Extending a lower bound as orbitals are added: 8 electrons in 7 orbitals of vinyl acetate

Vinyl acetate (C₄H₆O₂, SMILES C=COC(C)=O, with its heavy atoms numbered from the left). Bond lengths in Å: C4–C5 1.50; C5–H10, C5–H11 1.09. We keep 8 electrons in 7 localized RHF/6-31G* orbitals, and freeze the other 38. Filled in the mean field: 1 = σ(C4–C5), 2 = σ(C5–H10), 3 = σ(C5–H11), 4 = p(O6). Empty: 5 = σ*(C5–H10), 6 = σ*(C5–H11), 7 = σ*(C4–C5).

Let a_p and b_p remove an up and a down electron from orbital p, and E_pq = a_p†a_q + b_p†b_q. Then H = Σ h_pq E_pq + ½ Σ (pq|rs) (E_pq E_rs − δ_qr E_ps) is defined by these rounded integrals, with h_pq = h_qp and (pq|rs) = (qp|rs) = (rs|pq). Any others are set to zero. That can drop small repulsion integrals, apart from their mean field, which we add to h. With that and the rounding, this H is only a model of the active space. Energies are in millihartree.
h11 = −3750, h22 = −3359, h33 = −3359, h44 = −2637, h55 = −2490, h66 = −2490, h77 = −2776, h12 = −129, h13 = −129, h14 = −27, h15 = −50, h16 = −50, h17 = 202, h23 = −141, h24 = 14, h25 = −385, h26 = −52, h27 = 64, h34 = 14, h35 = −52, h36 = −385, h37 = 64, h47 = −93, h56 = 39, h57 = −48, h67 = −48
(11|11) = 727, (11|22) = 407, (11|33) = 407, (11|44) = 308, (11|55) = 408, (11|66) = 408, (11|77) = 645, (22|22) = 685, (22|33) = 409, (22|44) = 192, (22|55) = 632, (22|66) = 415, (22|77) = 421, (33|33) = 685, (33|44) = 192, (33|55) = 415, (33|66) = 632, (33|77) = 421, (44|44) = 737, (44|55) = 193, (44|66) = 193, (44|77) = 317, (55|55) = 635, (55|66) = 421, (55|77) = 424, (66|66) = 635, (66|77) = 424, (77|77) = 627
(12|12) = 17, (13|13) = 17, (15|15) = 17, (16|16) = 17, (17|17) = 151, (23|23) = 18, (25|25) = 155, (26|26) = 20, (27|27) = 20, (35|35) = 20, (36|36) = 155, (37|37) = 20, (47|47) = 16, (56|56) = 20, (57|57) = 21, (67|67) = 21
(11|17) = 28, (11|25) = 92, (11|27) = −32, (11|36) = 92, (11|37) = −32, (11|47) = 34, (11|56) = −23, (22|12) = 23, (22|14) = −16, (22|15) = 25, (22|17) = −84, (22|23) = 22, (22|35) = 26, (22|36) = 94, (22|47) = 25, (22|67) = 23, (33|13) = 23, (33|14) = −16, (33|16) = 25, (33|17) = −84, (33|23) = 22, (33|25) = 94, (33|26) = 26, (33|47) = 25, (33|57) = 23, (44|14) = 20, (44|17) = 53, (44|25) = 22, (44|36) = 22, (44|47) = −59, (55|12) = 15, (55|14) = −16, (55|15) = 18, (55|17) = −91, (55|23) = 15, (55|25) = −16, (55|35) = 19, (55|36) = 99, (55|47) = 25, (55|67) = 17, (66|13) = 15, (66|14) = −16, (66|16) = 18, (66|17) = −91, (66|23) = 15, (66|25) = 99, (66|26) = 19, (66|36) = −16, (66|47) = 25, (66|57) = 17, (77|25) = 100, (77|27) = −23, (77|36) = 100, (77|37) = −23, (77|47) = 32, (77|56) = −17
(12|15) = 15, (13|16) = 15, (14|17) = 15, (15|57) = −17, (16|67) = −17, (17|25) = −37, (17|36) = −37, (23|26) = 16, (23|35) = 16, (23|56) = 15, (25|36) = 40, (26|35) = 15, (26|56) = 17, (27|57) = 17, (35|56) = 17, (37|67) = 17

We have numbered the empty orbitals roughly in order of falling occupation, from a preliminary diagonalization of the whole active space. We begin with orbitals 1 to 6, dropping every term of H that has another, and then bring back orbital 7. H, E₀, the operators and the sums over orbitals always refer to the orbitals kept so far.

E₀ is the lowest energy of this finite-basis H for 8 electrons with total spin 0. ⟨H⟩ is linear in the moments γ_pq = ⟨E_pq⟩ and Γ(pq|rs) = ⟨E_pq E_rs⟩ − δ_qr γ_ps, the spin-free one- and two-electron reduced density matrices (RDMs). As H is real, we can take the state to be real, with γ_pq = γ_qp and Γ(pq|rs) = Γ(rs|pq) = Γ(qp|sr). Minimizing ⟨H⟩ over all values of the moments that meet a chosen set of necessary conditions is a semidefinite program, and gives a lower bound (the variational 2-RDM method, or bootstrap).

Our operators are the excitations E_pq, the triplet excitations M_pq = √6 b_p†a_q, the singlet pairs S_pq = b_q a_p + b_p a_q, the triplet pairs T_pq = √6 a_q a_p, the hole pairs S† and T†, and c_p = √2 a_p and c†. The square roots only clear fractions. Averaging a state over all directions of its spin leaves γ and Γ unchanged, so we always do so, for trial states too. Then γ and Γ determine the averages of our operators' products. Normal ordering gives
⟨E_pq†E_rs⟩ = δ_pr γ_qs + Γ(qp|rs)
⟨M_pq†M_rs⟩ = 3δ_pr γ_qs − Γ(qp|rs) − 2Γ(qs|rp)
⟨S_pq†S_rs⟩ = Γ(pr|qs) + Γ(ps|qr)
⟨T_pq†T_rs⟩ = Γ(pr|qs) − Γ(ps|qr)
For holes, add 2δ_pq w_rs + 2δ_rs w_pq − δ_ps w_rq − δ_rq w_ps to each Γ(pq|rs), where w = δ − γ.

The N-representability conditions that we impose are:
- Sum rules, two for the number of electrons and one for the total spin: Σ γ_pp = 8, Σ_r Γ(pq|rr) = 7γ_pq and Σ_r Γ(pr|rq) = −2γ_pq.
- Box bounds: 0 ≤ γ_pp ≤ 2, 0 ≤ Γ(pp|qq) ≤ 4, and any other γ is within ±1 and Γ within ±2.
- ⟨A†A⟩ ≥ 0 for each single operator A above.
- The square O†O has ⟨O†O⟩ ≥ 0 for every real combination O of the operators in a chosen basis, so that their moment matrix ⟨A†B⟩ is positive semidefinite. It has a block for each type of operator, and the constant 1 counts as type E. Complete blocks give the P (S, T), Q (S†, T†) and G (E, M) conditions.

This H is small enough to diagonalize, so we do that first. To make a trial state, we take the main kets of the exact lowest state, and optimize and round their amplitudes. This trial state, which we don't normalize, gives an upper bound. In its kets, pq creates the singlet pair a_p†b_q† + a_q†b_p†, and pp creates a_p†b_p†.
ψ = 500|11 22 33 44⟩ − 45|11 22 44 66⟩ − 45|11 33 44 55⟩ + 6|11 23 44 56⟩ − 4|11 22 44 55⟩ − 4|11 25 36 44⟩ − 4|11 33 44 66⟩ + 4|11 44 55 66⟩ − 3|22 33 44 55⟩ − 3|22 33 44 66⟩ − 2|11 23 44 55⟩ − 2|11 23 44 66⟩ − 2|12 33 44 55⟩ − 2|13 22 44 66⟩
Its energy is U ≈ −15850.587, and its correlation energy, counted from its first ket, is 31. The orbitals hold 2.00, 1.98, 1.98, 2.00, 0.02 and 0.02 electrons. By the gap we mean U minus the lower bound, and by a gain or loss a rise or fall of the lower bound. We also solve with complete blocks beforehand, and use that bound and E₀ to judge our progress and decide when to stop.

We start with the operators that come nearest to annihilating ψ, those whose ⟨A†A⟩ in ψ is under 0.7 times its average over all states with this number and spin:
Block E: all but the constant, E11, E22, E33, E44, E51, E52, E53, E54, E61, E62, E63 and E64
Block M: all but M51, M52, M53, M54, M61, M62, M63 and M64
Block S: S15, S16, S25, S26, S35, S36, S45, S46, S55, S56, S66
Block S†: all but S55†, S56† and S66†
Block T: all but T12, T13, T14, T23, T24 and T34
Block T†: all but T56†
Block c: c5, c6
Block c†: all but c5† and c6†
The bound is then −16808.

At each step we look for single operators or small groups that would rule out the current minimizer, and shortlist them, mainly by cheap estimates that use ψ. We try each candidate by solving again, and keep the one that raises the bound most per operator. Those that we show or work through are picked afterwards: the winner, and a sample that favours large gains and violations. Choices are made before rounding, and ties or very near ties are broken arbitrarily. Gains, losses and computed bounds follow from the rounded gaps, so a very small gain or loss shows as zero. Moments, matrix entries, weights and other diagnostics are each rounded from unrounded values, so they can disagree in the last digits, or show as zero when small. Numbers are computed in floating point unless they are called proved. Proved bounds are rounded outwards, and the windows between them come from the printed numbers, as do percentages. By the minimizer we mean the optimal moments, taken near their analytic centre if they aren't unique.

In tables, O combines the new operators, and perhaps some already in the basis, so that its square has a negative average at the minimizer.

Steps 1 to 9, showing only what we keep:
step | gap | add | O | ⟨O†O⟩ | in ψ | gain
1 | 957 | E52 | E25 + 0.6 E52 | −1.7 | 0.52 | 440
2 | 517 | S66† | S11† + S33† + S66† | −12 | 3.2 | 356
3 | 160.7 | M53 | M35 − 0.6 M53 | −5.1 | 2.1 | 97.5
4 | 63.2 | S55† | S11† + 0.6 S55† | −3.4 | 1.4 | 44.5
5 | 18.67 | S56† | S23† + 0.3 S56† | −0.13 | 0.14 | 5.23
6 | 13.44 | E63 | E25 + E36 + 0.2 E52 + 0.2 E63 | −0.11 | 0.028 | 7.05
7 | 6.39 | S33 | S66 + 0.1 S33 | −0.024 | 0.0010 | 1.79
8 | 4.60 | M52, M63 | M25 + M36 − 0.1 M52 − 0.1 M63 | −0.11 | <0.001 | 2.08
9 | 2.524 | S22 | S55 + 0.9 S66 + 0.1 S22 + 0.1 S33 | −0.030 | 0.0017 | 0.672

With 10 operators added, the gap is 1.852. We stop here, and accept this gap against the 1.217 that complete blocks would leave. We try removing each operator in turn, and drop 54 that add little. We keep these, with a gap of 1.961:
Block E: E23, E25, E32, E36, E52, E55, E56, E63, E65, E66
Block M: all but M14, M23, M24, M26, M32, M34, M35, M41, M44, M51, M54, M56, M61, M62, M64 and M65
Block S: S22, S25, S26, S33, S35, S36, S55, S56, S66
Block S†: all but S15†, S16†, S44†, S45† and S46†
Block T†: all but T14†, T24†, T34† and T56†

The sum-of-squares certificate for the conditions that we chose, rounded to rational numbers and verified in exact arithmetic, proves E₀ ≥ −15852.549.

With the trial state, we have proved −15852.549 ≤ E₀ ≤ −15850.587, a window of 1.962, or 6.3% of ψ's correlation energy. Our earlier diagonalization gave E₀ ≈ −15850.639, so the lower bound is off by 1.910 and the upper by 0.052.

Now bring back orbital 7, σ*(C4–C5). That can lower E₀, so the last lower bound need not hold.

As before, we first diagonalize H, solve with complete blocks, and make a trial state:
ψ = 500|11 22 33 44⟩ − 44|11 22 44 66⟩ − 44|11 33 44 55⟩ − 38|22 33 44 77⟩ + 7|17 22 36 44⟩ + 7|17 25 33 44⟩ + 6|11 23 44 56⟩ − 4|11 22 44 55⟩ − 4|11 22 44 77⟩ − 4|11 33 44 66⟩ − 4|11 33 44 77⟩ + 4|11 44 55 66⟩ + 4|22 44 66 77⟩ + 4|33 44 55 77⟩ − 3|11 22 33 77⟩ − 3|11 25 36 44⟩ − 3|22 33 44 55⟩ − 3|22 33 44 66⟩ − 2|11 23 44 55⟩ − 2|11 23 44 66⟩ − 2|12 33 44 55⟩ − 2|12 33 44 77⟩ − 2|13 22 44 66⟩ − 2|13 22 44 77⟩
Its energy is U ≈ −15865.868, and its correlation energy, counted from its first ket, is 46. The orbitals hold 1.99, 1.98, 1.98, 2.00, 0.02, 0.02 and 0.01 electrons.

With the basis that we have, the bound is −21044.

The dual solution is a certificate: it writes ⟨H⟩ as the bound plus nonnegative terms, such as weighted squares. A term's slack is its value in ψ, so the slacks add up to the gap and show where the bound, or ψ, falls short. In a tight certificate, an operator's square can therefore have a large weight only if the operator nearly annihilates ψ. A certificate's split into squares isn't unique, so squares that we quote in different places can come from different splits.

No operator in the basis acts on the new orbital yet. So for as long as box bounds account for over 30% of the gap, we try whole classes of operators that do, and keep the class that gains most per operator if it closes at least a fifth of the gap. The gap is 5178.
Slack in each block or other part of the certificate, leaving out any that rounds to zero: box bounds 5161, single operators 3, E 2, M 2, S† 9, T† 1.
The off-diagonal moments that lower the minimizer's energy most, relative to ψ, are Γ(17|55) = 2 (0.00 in ψ; coefficient −182 in ⟨H⟩, counting every term with this moment), Γ(17|66) = 2 (0.00 in ψ; coefficient −182 in ⟨H⟩) and Γ(17|22) = 2 (0.00 in ψ; coefficient −168 in ⟨H⟩).
add | gain
E17, E27, E37, E47, E57, E67 | 1620
E17, E27, E37, E47, E57, E67, E71, E72, E73, E74, E75, E76, E77 | 2767
E71, E72, E73, E74, E75, E76 | 1329
M17, M27, M37, M47, M57, M67 | 2134
M17, M27, M37, M47, M57, M67, M71, M72, M73, M74, M75, M76, M77 | 4783
M71, M72, M73, M74, M75, M76 | 2237
S17, S27, S37, S47, S57, S67, S77 | 1120
S17†, S27†, S37†, S47†, S57†, S67†, S77† | 2609
T17, T27, T37, T47, T57, T67 | 176
T17†, T27†, T37†, T47†, T57†, T67† | 527
We keep M71, M72, M73, M74, M75 and M76.

The gap is 2941.
Off the diagonal, the energy is lowered most by Γ(17|17) = −2 (−0.15 in ψ; coefficient 151 in ⟨H⟩), Γ(44|47) = 2 (0.00 in ψ; coefficient −118 in ⟨H⟩) and Γ(25|77) = −1.11 (0.00 in ψ; coefficient 200 in ⟨H⟩).
add | gain
E17, E27, E37, E47, E57, E67 | 682
E17, E27, E37, E47, E57, E67, E71, E72, E73, E74, E75, E76, E77 | 1711
E71, E72, E73, E74, E75, E76 | 388
M17, M27, M37, M47, M57, M67 | 1676
M17, M27, M37, M47, M57, M67, M77 | 2546
S17, S27, S37, S47, S57, S67, S77 | 1254
S17†, S27†, S37†, S47†, S57†, S67†, S77† | 1626
T17, T27, T37, T47, T57, T67 | 171
T17†, T27†, T37†, T47†, T57†, T67† | 889
We keep M17, M27, M37, M47, M57, M67 and M77.

The gap is 395.
Terms with most slack, taking at most one from each block: 30(2 + Γ(14|17)) has 60; 27(2 + Γ(17|44)) has 55.
Off the diagonal, the energy is lowered most by Γ(17|44) = −2 (0.00 in ψ; coefficient 106 in ⟨H⟩), Γ(25|77) = −0.47 (0.00 in ψ; coefficient 200 in ⟨H⟩) and Γ(36|77) = −0.47 (0.00 in ψ; coefficient 200 in ⟨H⟩).
add | gain
E17, E27, E37, E47, E57, E67 | 192
E17, E27, E37, E47, E57, E67, E71, E72, E73, E74, E75, E76, E77 | 244
E71, E72, E73, E74, E75, E76 | 141
S17, S27, S37, S47, S57, S67, S77 | 83
S17†, S27†, S37†, S47†, S57†, S67†, S77† | 253
T17, T27, T37, T47, T57, T67 | 28
T17†, T27†, T37†, T47†, T57†, T67† | 219
We keep T17†, T27†, T37†, T47†, T57† and T67†.

The gap is 176.2.
Slack by part: box bounds 60, E 11, M 58, S 8, S† 12, T† 27.
Terms with most slack: 30(2 + Γ(14|17)) has 60; the square of M15 + 0.7 M75 + 0.29 M12 − 0.19 M27 + … with weight 104 has 15; the square of T13† − 0.9 T12† + 0.7 T37† − 0.64 T27† + … with weight 21 has 13.
Off the diagonal, the energy is lowered most by Γ(17|44) = −0.57 (0.00 in ψ; coefficient 106 in ⟨H⟩), Γ(14|17) = −2 (0.00 in ψ; coefficient 30 in ⟨H⟩), Γ(11|47) = −0.73 (0.00 in ψ; coefficient 68 in ⟨H⟩) and Γ(17|25) = 0.57 (0.06 in ψ; coefficient −74 in ⟨H⟩).
add | gain
E17, E27, E37, E47, E57, E67 | 54.3
E17, E27, E37, E47, E57, E67, E71, E72, E73, E74, E75, E76, E77 | 84.1
E71, E72, E73, E74, E75, E76 | 24.1
S17, S27, S37, S47, S57, S67, S77 | 12.9
S17†, S27†, S37†, S47†, S57†, S67†, S77† | 98.8
T17, T27, T37, T47, T57, T67 | 0.0
We keep S17†, S27†, S37†, S47†, S57†, S67† and S77†.

If a square averages to −v at the minimizer, forcing it up to zero should raise the bound by about kv²/2, where k is its stiffness. A new operator often gains more than that, since it allows other squares too. One extra solve gives the stiffness of every square: 1/k = gᵀ(∇²Φ)⁻¹g, where g is the gradient of that average with respect to the independent moments, and Φ = −μ Σ log det is the interior-point solver's barrier, summed over the blocks and scalar inequalities, at the central path's point with μ = gap/200.

Step 1. The gap is 77.4. We try 29 candidates, and show 13.
(a) The minimizer has Γ(17|36) = 0.58 (0.06 in ψ; coefficient −74 in ⟨H⟩), Γ(17|25) = 0.58 (0.06 in ψ; coefficient −74 in ⟨H⟩), γ22 = 1.95, γ33 = 1.95, γ77 = 0.06, Γ(17|71) = 0, Γ(25|52) = −0.01, Γ(25|63) = 0.04 and Γ(36|63) = −0.01. For O = E17 − 0.3 E52 − 0.3 E63,
⟨O†O⟩ = [γ77 + Γ(17|71)] + 0.09[γ22 + Γ(25|52)] + 0.09[γ33 + Γ(36|63)] − 0.6Γ(17|25) − 0.6Γ(17|36) + 0.18Γ(25|63) = 0.06 + 0.17 + 0.17 − 0.35 − 0.35 + 0.01 = −0.29, against 0.31 in ψ.
Adding E17 would give the enlarged matrix the lowest eigenvalue −0.32, whose eigenvector's square has stiffness 390, which suggests a gain of 20. It gains 46.0.
(b) The minimizer has Γ(55|66) = 0.11 (0.00 in ψ). For A = E66, B = E55, C = E35 and D = E25,
⟨A†A⟩ = γ66 + Γ(66|66) = 0.1148
⟨A†B⟩ = Γ(55|66) = 0.1093, ⟨B†B⟩ = γ55 + Γ(55|55) = 0.115
⟨A†C⟩ = Γ(35|66) = −0.0230, ⟨B†C⟩ = Γ(35|55) = 0.0005, ⟨C†C⟩ = γ55 + Γ(35|53) = 0.030
⟨A†D⟩ = Γ(25|66) = 0.000, ⟨B†D⟩ = Γ(25|55) = 0.004, ⟨C†D⟩ = Γ(25|53) = −0.015, ⟨D†D⟩ = γ55 + Γ(25|52) = 0.054
So O = A − 0.9B + 0.8C + 0.3D has ⟨O†O⟩ = −0.012, against 0.059 in ψ.
Adding E35 would give eigenvalue −0.011 and stiffness 620, so we expect less than 0.1. It gains 0.3.
Gains from other candidates: E17 and E71 → 58.5; E67 → 0.2; E71 → 36.9; E77 → 2.4; M61 → 3.4; S17 → 0.4; S27 → 0.2; T12 and T57 → 0.2; T13 and T67 → 0.2; T14† → 7.7; T24† → 0.6.
We keep E17, which moves an electron from σ*(C4–C5) to σ(C4–C5). Since E17 puts an electron into the nearly full σ(C4–C5), it nearly annihilates ψ, and its square averages to only 0.015 there. The new certificate has E17 in the square of E17 − 0.47 E25 − 0.47 E36 − 0.16 E63 + …, with weight 195, and its cross terms with E17 supply −64 of the coefficient −74 of Γ(17|36) in ⟨H⟩.

Step 2. The gap is 31.4. We try 29 candidates, and show 10.
Terms with most slack: the square of E17 − 0.48 E25 − 0.47 E36 − 0.21 E55 + … with weight 195 has 10; the square of M17 − 0.73 M33 − 0.72 M22 − 0.66 M55 + … with weight 110 has 2.9.
Off the diagonal, the energy is lowered most by Γ(17|17) = −0.27 (−0.15 in ψ; coefficient 151 in ⟨H⟩), Γ(17|44) = −0.13 (0.00 in ψ; coefficient 106 in ⟨H⟩) and Γ(36|36) = −0.24 (−0.17 in ψ; coefficient 155 in ⟨H⟩).
add | lowest eigenvector of the enlarged matrix | eigenvalue −v | eigenvector's square in ψ | k | kv²/2 | gain
E71 | 0.7 E17 − 0.5 E36 − 0.5 E25 + 0.2 E71 + … | −0.061 | 0.034 | 4400 | 8.2 | 12.5
E77 | 0.6 E77 + 0.5 E17 − 0.3 E55 − 0.3 E66 + … | −0.029 | 0.018 | 600 | 0.3 | 1.4
M41 | 0.7 M41 − 0.5 M47 + 0.3 M55 + 0.3 M66 + … | −0.18 | 0.003 | 4.4 | 0.1 | 6.1
M61 | 0.7 M37 + 0.4 M31 − 0.3 M16 + 0.05 M61 + … | −0.014 | 0.020 | 530 | 0.1 | 0.7
M65 | 0.7 M65 − 0.5 M57 + 0.4 M76 + 0.2 M37 + … | −0.47 | 0.044 | 0.078 | <0.1 | 0.6
S17 | 0.8 S17 − 0.4 S66 − 0.4 S55 + 0.2 S56 + … | −0.019 | 0.0046 | 660 | 0.1 | 0.4
S77 | 0.6 S66 + 0.6 S55 + 0.5 S77 − 0.2 S25 + … | −0.014 | 0.011 | 700 | 0.1 | 0.3
T15, T17 | 0.9 T17 − 0.4 T15 | −0.015 | 0.0082 | 330 | <0.1 | 0.2
T14† | 0.7 T47† − 0.7 T14† + 0.08 T17† − 0.07 T37† + … | −0.16 | 0.001 | 6.5 | 0.1 | 7.7
T24† | 0.7 T24† − 0.6 T35† − 0.4 T46† + 0.1 T45† + … | −0.50 | 0.018 | 0.59 | 0.1 | 1.3
We keep E71, which moves an electron from σ(C4–C5) to σ*(C4–C5). To see why E17 and E71 go together, note that E17|22 33 44 77⟩ = E71|11 22 33 44⟩. These kets have amplitudes −38 and 500 in ψ, so they cancel in E17 + 0.076 E71. Its square averages to 0.0032 in ψ, against 0.015 for E17 alone. The new certificate has E71 in the square of E17 − 0.36 E36 − 0.36 E25 + 0.13 E71 + …, with weight 279, and its cross terms with E71 supply 70 of the coefficient 151 of Γ(17|17) in ⟨H⟩.

Step 3. The gap is 18.88. We try 29 candidates, and show 9.
(a) The minimizer has Γ(27|76) = −0.091 (0.00 in ψ; coefficient 0 in ⟨H⟩), Γ(26|77) = 0.044 (0.00 in ψ; coefficient 0 in ⟨H⟩), Γ(22|77) = 0.05, Γ(27|72) = −0.03, Γ(66|77) = 0.05 and Γ(67|76) = −0.01. For O = T67 − 0.9 T27,
⟨O†O⟩ = [Γ(66|77) − Γ(67|76)] + 0.81[Γ(22|77) − Γ(27|72)] − 1.8[Γ(26|77) − Γ(27|76)] = 0.060 + 0.065 − 0.243 = −0.118, against 0.033 in ψ.
Adding T27 and T67 would give eigenvalue −0.070 and stiffness 2.5, so we expect 0.01. They gain 0.01.
(b) The minimizer has Γ(17|44) = −0.15 (0.00 in ψ; coefficient 106 in ⟨H⟩). For A = M41 and B = M47,
⟨A†A⟩ = 3γ11 − 2Γ(11|44) − Γ(14|41) = 0
⟨A†B⟩ = 3γ17 − Γ(14|47) − 2Γ(17|44) = 0.12, ⟨B†B⟩ = 3γ77 − 2Γ(44|77) − Γ(47|74) = 0.01
So O = A − 0.9B has ⟨O†O⟩ = −0.21, against less than 0.001 in ψ.
Adding M41 would give eigenvalue −0.15 and stiffness 2.8, so we expect 0.03. It gains 6.29.
Gains from other candidates: E67 → 0.04; E76 → 0.02; E77 → 3.59; M56 → 0.33; M65 → 0.34; S57 → 0.48; T24† → 0.92.
We keep M41, which moves an electron from σ(C4–C5) to p(O6) and flips its spin. Since M41 puts an electron into the nearly full p(O6), it nearly annihilates ψ, and its square averages to only 0.0002 there. The new certificate has M41 in the square of M47 − 0.89 M41 − 0.25 M11 − 0.21 M22 + …, with weight 64, and its cross terms with M41 supply −24 of the coefficient −32 of Γ(14|22) in ⟨H⟩.

Step 4. The gap is 12.59. We try 30 candidates, and show 8.
Terms with most slack: the square of E17 − 0.67 E25 − 0.67 E36 + 0.15 E71 + … with weight 183 has 1.4; the square of M47 − 0.96 M17 + 0.56 M57 + 0.54 M22 + … with weight 15 has 1.1; the square of S11† + 0.93 S17† + 0.69 S22† + 0.69 S33† + … with weight 56 has 1.0.
(a) The minimizer has Γ(14|74) = −0.15 (0.00 in ψ; coefficient 0 in ⟨H⟩). For A = S17† and B = S44†,
⟨A†A⟩ = 2 − γ11 − γ77 + Γ(11|77) + Γ(17|71) = 0.00
⟨A†B⟩ = 2Γ(14|74) = −0.30, ⟨B†B⟩ = 4 − 4γ44 + 2Γ(44|44) = 0
So O = A + B has ⟨O†O⟩ = −0.60, against 0.003 in ψ.
Adding S44† would give eigenvalue −0.31 and stiffness 1.0, so we expect 0.05. It gains 1.86.
(b) The minimizer has Γ(56|57) = −0.36 (0.00 in ψ; coefficient 0 in ⟨H⟩), γ55 = 0.03, γ66 = 0.03, Γ(55|66) = 0.00, Γ(55|77) = 0.03, Γ(56|65) = 0.00 and Γ(57|75) = 0.00. For O = M56 − M75,
⟨O†O⟩ = [3γ66 − 2Γ(55|66) − Γ(56|65)] + [3γ55 − 2Γ(55|77) − Γ(57|75)] + 6Γ(56|57) = 0.09 + 0.03 − 2.16 = −2.04, against 0.10 in ψ.
Adding M56 would give eigenvalue −1.2 and stiffness 0.032, so we expect 0.02. It gains 0.44.
(c) The minimizer has Γ(26|76) = 0.044 (0.00 in ψ; coefficient 0 in ⟨H⟩), Γ(22|77) = 0.04, Γ(27|72) = −0.02 and Γ(66|66) = 0.022. For O = S27 − 0.9 S66,
⟨O†O⟩ = [Γ(22|77) + Γ(27|72)] + 1.62Γ(66|66) − 3.6Γ(26|76) = 0.020 + 0.036 − 0.158 = −0.102, against 0.038 in ψ.
Adding S27 would give eigenvalue −0.079 and stiffness 10, so we expect 0.03. It gains 0.13.
Gains from other candidates: M14 → 1.43; M26 → 0.20; M65 → 0.43; S57 → 0.26; T24† → 0.12.
We keep S44†, which puts a singlet pair into p(O6).

Step 5. The gap is 10.73. We try 30 candidates, and show 12.
Slack by part: E 1.9, M 4.6, S 0.5, S† 2.4, T† 1.3.
(a) The minimizer has Γ(55|77) = 0.025 (0.001 in ψ) and Γ(66|77) = 0.025 (0.001 in ψ). For A = E77, B = E32, C = E55 and D = E66,
⟨A†A⟩ = γ77 + Γ(77|77) = 0.0272
⟨A†B⟩ = Γ(23|77) = −0.0018, ⟨B†B⟩ = γ22 + Γ(23|32) = 0.024
⟨A†C⟩ = Γ(55|77) = 0.0250, ⟨B†C⟩ = Γ(23|55) = 0.0117, ⟨C†C⟩ = γ55 + Γ(55|55) = 0.050
⟨A†D⟩ = Γ(66|77) = 0.0246, ⟨B†D⟩ = Γ(23|66) = 0.0114, ⟨C†D⟩ = Γ(55|66) = 0.0008, ⟨D†D⟩ = γ66 + Γ(66|66) = 0.050
So O = A + 0.6B − 0.6C − 0.6D has ⟨O†O⟩ = −0.0059, against 0.052 in ψ.
Adding E77 would give eigenvalue −0.013 and stiffness 2000, so we expect 0.17. It gains 0.77.
(b) The minimizer has Γ(36|36) = −0.1986 (−0.174 in ψ; coefficient 155 in ⟨H⟩), Γ(16|16) = −0.064 (−0.01 in ψ; coefficient 17 in ⟨H⟩), Γ(11|11) = 1.98, Γ(13|13) = 0.01, Γ(33|33) = 1.97 and Γ(66|66) = 0.0210. For O = S66 + 0.1 S33 + 0.03 S11,
⟨O†O⟩ = 2Γ(66|66) + 0.02Γ(33|33) + 0.0018Γ(11|11) + 0.4Γ(36|36) + 0.12Γ(16|16) + 0.012Γ(13|13) = 0.0420 + 0.0394 + 0.0036 − 0.0794 − 0.0077 + 0.0001 = −0.0020, against 0.0034 in ψ.
Adding S11 would give eigenvalue −0.0072 and stiffness 9000, so we expect 0.23. It gains 0.62.
Gains from other candidates: E26 → 0.20; E35 → 0.21; E75 → 0.03; M14 → 0.10; M51 → 0.26; M56 → 0.31; M61 → 0.26; M65 → 0.30; T15 and T17 → 0.17; T16 and T17 → 0.16.
We keep E77, which counts the electrons in σ*(C4–C5). The new certificate has E77 in the square of E17 + 0.2 E77 + 0.09 E71 − 0.08 E55 + …, with weight 310.

Step 6. The gap is 9.96. We try 30 candidates, and show 8.
Off the diagonal, the energy is lowered most by γ17 = −0.022 (0.000 in ψ; coefficient 404 in ⟨H⟩), Γ(17|44) = −0.06 (0.00 in ψ; coefficient 106 in ⟨H⟩), Γ(17|17) = −0.178 (−0.151 in ψ; coefficient 151 in ⟨H⟩) and Γ(36|36) = −0.198 (−0.174 in ψ; coefficient 155 in ⟨H⟩).
add | eigenvector | −v | in ψ | k | kv²/2 | gain
E16 | 0.7 E16 + 0.6 E36 − 0.3 E17 − 0.1 E25 + … | −0.0056 | 0.0032 | 810 | 0.01 | 0.05
E35 | 0.7 E35 − 0.4 E77 + 0.4 E25 − 0.2 E36 + … | −0.013 | 0.0078 | 220 | 0.02 | 0.21
E44 | 0.9 E17 + 0.2 E77 − 0.2 E36 + 0.019 E44 + … | −0.0013 | 0.0061 | 68000 | 0.06 | 0.13
M56 | 0.7 M56 − 0.6 M75 − 0.3 M67 + … | −1.9 | 0.05 | 0.029 | 0.05 | 0.30
M65 | 0.7 M65 − 0.6 M57 − 0.3 M76 + … | −1.9 | 0.05 | 0.029 | 0.05 | 0.30
S11 | 0.7 S66 + 0.7 S55 + 0.09 S26 + 0.04 S11 + … | −0.0058 | 0.0046 | 11000 | 0.19 | 0.47
S77 | 0.6 S77 − 0.5 S56 + 0.4 S66 + 0.4 S55 + … | −0.0089 | 0.013 | 1200 | 0.05 | 0.12
T15, T17 | 0.9 T17 − 0.4 T15 | −0.014 | 0.0078 | 660 | 0.06 | 0.19
We keep S11, which takes a singlet pair from σ(C4–C5).

Step 7. The gap is 9.49. We try 29 candidates, and show 8.
add | eigenvector | −v | in ψ | k | kv²/2 | gain
E57 | 0.7 E57 + 0.7 E65 − 0.03 E36 + … | −0.69 | 0.015 | 0.17 | 0.04 | 0.03
M56 | 0.7 M56 − 0.7 M75 − 0.3 M67 + … | −2.2 | 0.05 | 0.019 | 0.05 | 0.25
M65 | 0.7 M65 − 0.7 M57 − 0.3 M76 + … | −2.3 | 0.04 | 0.019 | 0.05 | 0.25
S67 | 0.7 S55 + 0.7 S67 + 0.03 S22 + … | −1.4 | <0.01 | 0.042 | 0.04 | 0.15
S77 | 0.8 S77 + 0.4 S66 + 0.3 S55 − 0.2 S56 + … | −0.035 | 0.0045 | 780 | 0.48 | 1.01
T15, T17 | 0.9 T17 − 0.3 T15 | −0.012 | 0.0069 | 760 | 0.05 | 0.17
T27, T37, T56 | 0.8 T56 − 0.4 T27 + 0.4 T37 | −0.052 | 0.014 | 2.9 | <0.01 | 0.01
T34† | 0.7 T34† + 0.4 T15† − 0.4 T26† − 0.3 T45† + … | −0.11 | 0.014 | 0.9 | 0.01 | 0.07
We keep S77, which takes a singlet pair from σ*(C4–C5). Note that S77|22 33 44 77⟩ = S11|11 22 33 44⟩. These kets have amplitudes −38 and 500 in ψ, so they cancel in S77 + 0.076 S11. Its square averages to 0.00094 in ψ, against 0.024 for S77 alone. The new certificate has S77 in the square of S77 + 0.14 S66 + 0.13 S55 + 0.09 S11 + …, with weight 60.

Steps 8 to 14, showing only what we keep:
step | gap | add | O | ⟨O†O⟩ | in ψ | gain
8 | 8.48 | T14† | T14† − T47† | −0.068 | 0 | 1.11
9 | 7.37 | S17 | S17 + S77 + 0.1 S11 | −0.0086 | 0.0066 | 0.30
10 | 7.07 | S23 | S56 + 0.05 S23 | −0.0040 | 0.00090 | 0.23
11 | 6.84 | S12 | S77 + 0.8 S55 − 0.3 S66 + 0.1 S11 − 0.1 S12 + 0.1 S22 | −0.0093 | 0.019 | 0.24
12 | 6.60 | S13 | S66 + S77 + 0.1 S11 − 0.1 S13 + 0.1 S33 | −0.0067 | 0.017 | 0.24
13 | 6.36 | M35 | M35 − 0.8 M13 | −0.085 | 0.027 | 0.17
14 | 6.19 | M26 | M26 − 0.8 M27 + 0.1 M72 | −0.068 | 0.056 | 0.33

With 40 operators added, the gap is 5.86. We stop here to keep the program small. We try removing each operator in turn, and drop 9 that add little. We keep these, with a gap of 6.21:
Block E: E17, E23, E25, E32, E36, E52, E55, E56, E63, E65, E66, E71, E77
Block M: all but M14, M23, M24, M32, M34, M44, M51, M53, M54, M56, M61, M62, M64 and M65
Block S: all but S14, S15, S16, S24, S27, S34, S37, S44, S45, S46, S47, S57 and S67
Block S†: all but S14†, S15†, S16†, S24†, S27†, S34†, S45†, S46† and S57†
Block T†: all but T23†, T24†, T34†, T56†, T57† and T67†

The sum-of-squares certificate for the conditions that we chose, rounded to rational numbers and verified in exact arithmetic, proves E₀ ≥ −15872.08. These are some of its main squares:
weight | operator | slack
391 | E17 − 0.12 E36 − 0.12 E25 + 0.09 E71 + … | 0.4
247 | E36 + 0.2 E25 + 0.1 E63 − 0.08 E32 + … | 0.3
236 | E25 + 0.09 E52 − 0.09 E23 − 0.05 E56 + … | 0.2
108 | S22† − 0.37 S25† + 0.16 S33† + 0.12 S12† + … | 0.1
106 | S55 − 0.42 S25 + 0.16 S66 + 0.13 S35 + … | 0.2
Note that E36|11 22 44 66⟩ = E63|11 22 33 44⟩. These kets have amplitudes −44 and 500 in ψ, so they cancel in E36 + 0.088 E63. Its square averages to 0.0028 in ψ, against 0.018 for E36 alone.

With the trial state, we have proved −15872.08 ≤ E₀ ≤ −15865.86, a window of 6.22, or 14% of ψ's correlation energy. Our earlier diagonalization gave E₀ ≈ −15866.17, so the lower bound is off by 5.91 and the upper by 0.31.

Here is a summary, with the gaps that complete blocks would leave, alone and with the T1 and T2 conditions (⟨O†O + OO†⟩ ≥ 0 for every cubic O):
orbitals | operators kept | gap | with P, Q and G | with T1 and T2 too
6 | 66 | 1.961 | 1.217 | 0.054
7 | 97 | 6.21 | 2.758 | 0.320